A copper complex with 9 nuclei, in a field

An electron spin 1/2 has H = 70 Sᶻ + Σ A S·I (model values, MHz) with 1 × ⁶³Cu (I = 3/2, A = 30), 4 × ³¹P (I = 1/2, A = −6) and 4 × ¹⁴N (I = 1, A = −20). Bound the lowest energy E at M = Sᶻ + Σ Iᶻ = −3, 0 and 2.

Bounds are rounded outwards (lower ones down, upper ones up), and the pieces' minima and the coefficients in Hψ/ψ are rounded down. Gains and percentages come from the printed bounds.

A star of bonds has no sign problem, so by Perron–Frobenius each group's total spin K is maximal in the lowest state, K = (3/2, 2, 4). Give each a piece A S·K + βSᶻ − μm, with m = Sᶻ + Kᶻ. These sum to H − μM if Σβ = 70 + 2μ, and then E ≥ μM + the sum of their minima. Their lower Breit–Rabi levels are −A/4 − μm − ½√(A²(K+½)² + 2Aβm + β²), or AK/2 ± β/2 − μm in the stretched states m = ±(K+½). With μ = 0, β = (70, 0, 0) gives E ≥ −63.848 − 6.000 − 40.000 = −109.848 at every M.

Barta's bound is E ≥ min Hψ/ψ for any ψ > 0, with the off-diagonal elements made negative. View a group as 2K qubits with n up, and take ψ = Π zⁿ. To the diagonal energy, flip-flops add −Σ|A|z(2K − n)/2 with the electron up, and −Σ|A|n/(2z) with it down.

M = −3. The basis state Sᶻ = −1/2, Kᶻ = (3/2, 0, −4) gives E ≤ −(70 + 30×3/2 + 20×4)/2 = −97.5. With μ = 1.5 the minima are:
  A = 30, β = 47, at m = 1: −7.5 − 1.5 − ½√(60² + 2820 + 47²) ≥ −55.447
  A = −6, β = 11, at m = −3/2: 1.5 + 2.25 − ½√(15² + 198 + 11²) ≥ −7.912
  A = −20, β = 15, at m = −5/2: 5 + 3.75 − ½√(90² + 1500 + 15²) ≥ −40.811
So E ≥ −55.447 − 7.912 − 40.811 − 4.5 = −108.67. With z = (2, 1, 1), Hψ/ψ is at least:
  electron up, Σn = 4: −123.5 + 45n₁, least at (0, 4, 0): −123.5
  electron down, Σn = 5: −58.5 − 22.5n₁, least at (3, 2, 0): −126
So E ≥ −126 by Barta. Diagonalizing 31 states certifies [−103.001, −103.000], with ⟨Kᶻ⟩ ≈ (1.38, −0.22, −3.71).

M = 0. The basis state Sᶻ = −1/2, Kᶻ = (3/2, 2, −3) gives E ≤ −(70 + 30×3/2 − 6×2 + 20×3)/2 = −81.5. With μ = 3 the minima are:
  A = 30, β = 25, at m = 1: −7.5 − 3 − ½√(60² + 1500 + 25²) ≥ −48.332
  A = −6, β = 18, at m = 1/2: 1.5 − 1.5 − ½√(15² − 108 + 18²) ≥ −10.500
  A = −20, β = 33, at m = −5/2: 5 + 7.5 − ½√(90² + 3300 + 33²) ≥ −43.378
So E ≥ −48.332 − 10.500 − 43.378 = −102.21. With z = (1.69, 1.88, 1.26), Hψ/ψ is at least:
  electron up, Σn = 7: −140.91 + 40.35n₁ + 2.64n₂ + 2.6n₃, least at (0, 0, 7): −122.71
  electron down, Σn = 8: −58.5 − 23.876n₁ + 1.404n₂ + 2.063n₃, least at (3, 4, 1): −122.449
So E ≥ −122.71 by Barta. Diagonalizing 40 states certifies [−93.41, −93.40], with ⟨Kᶻ⟩ ≈ (1.27, 1.60, −2.48).

M = 2. The basis state Sᶻ = −1/2, Kᶻ = (3/2, 2, −1) gives E ≤ −(70 + 30×3/2 − 6×2 + 20×1)/2 = −61.5. With μ = 4 the minima are:
  A = 30, β = 15, at m = 1: −7.5 − 4 − ½√(60² + 900 + 15²) ≥ −45.870
  A = −6, β = 19, at m = 3/2: 1.5 − 6 − ½√(15² − 342 + 19²) ≥ −12.311
  A = −20, β = 44, at m = −3/2: 5 + 6 − ½√(90² + 2640 + 44²) ≥ −45.294
So E ≥ −45.870 − 12.311 − 45.294 + 8 = −95.475. With z = (1.4, 3.1, 1.6), Hψ/ψ is at least:
  electron up, Σn = 9: −169.7 + 36n₁ + 6.3n₂ + 6n₃, least at (0, 1, 8): −115.4
  electron down, Σn = 10: −58.5 − 25.715n₁ + 2.032n₂ + 3.75n₃, least at (3, 4, 3): −116.267
So E ≥ −116.267 by Barta. Diagonalizing 36 states certifies [−84.119, −84.118], with ⟨Kᶻ⟩ ≈ (1.11, 1.73, −0.54).

Each bound's distance from the upper end of E's enclosure, relative to that end's gain below the basis state. The last two bounds optimize a log ψ that is quadratic in the n's:
M | gain | pieces | Barta | quadratic, lower | quadratic, upper
−3 | 5.5 | 103% | 418% | −105.39 (43%) | −102.911 (1.6%)
0 | 11.9 | 74% | 246% | −96.67 (27%) | −93.25 (1.3%)
2 | 22.618 | 50% | 142% | −87.45 (15%) | −84.021 (0.43%)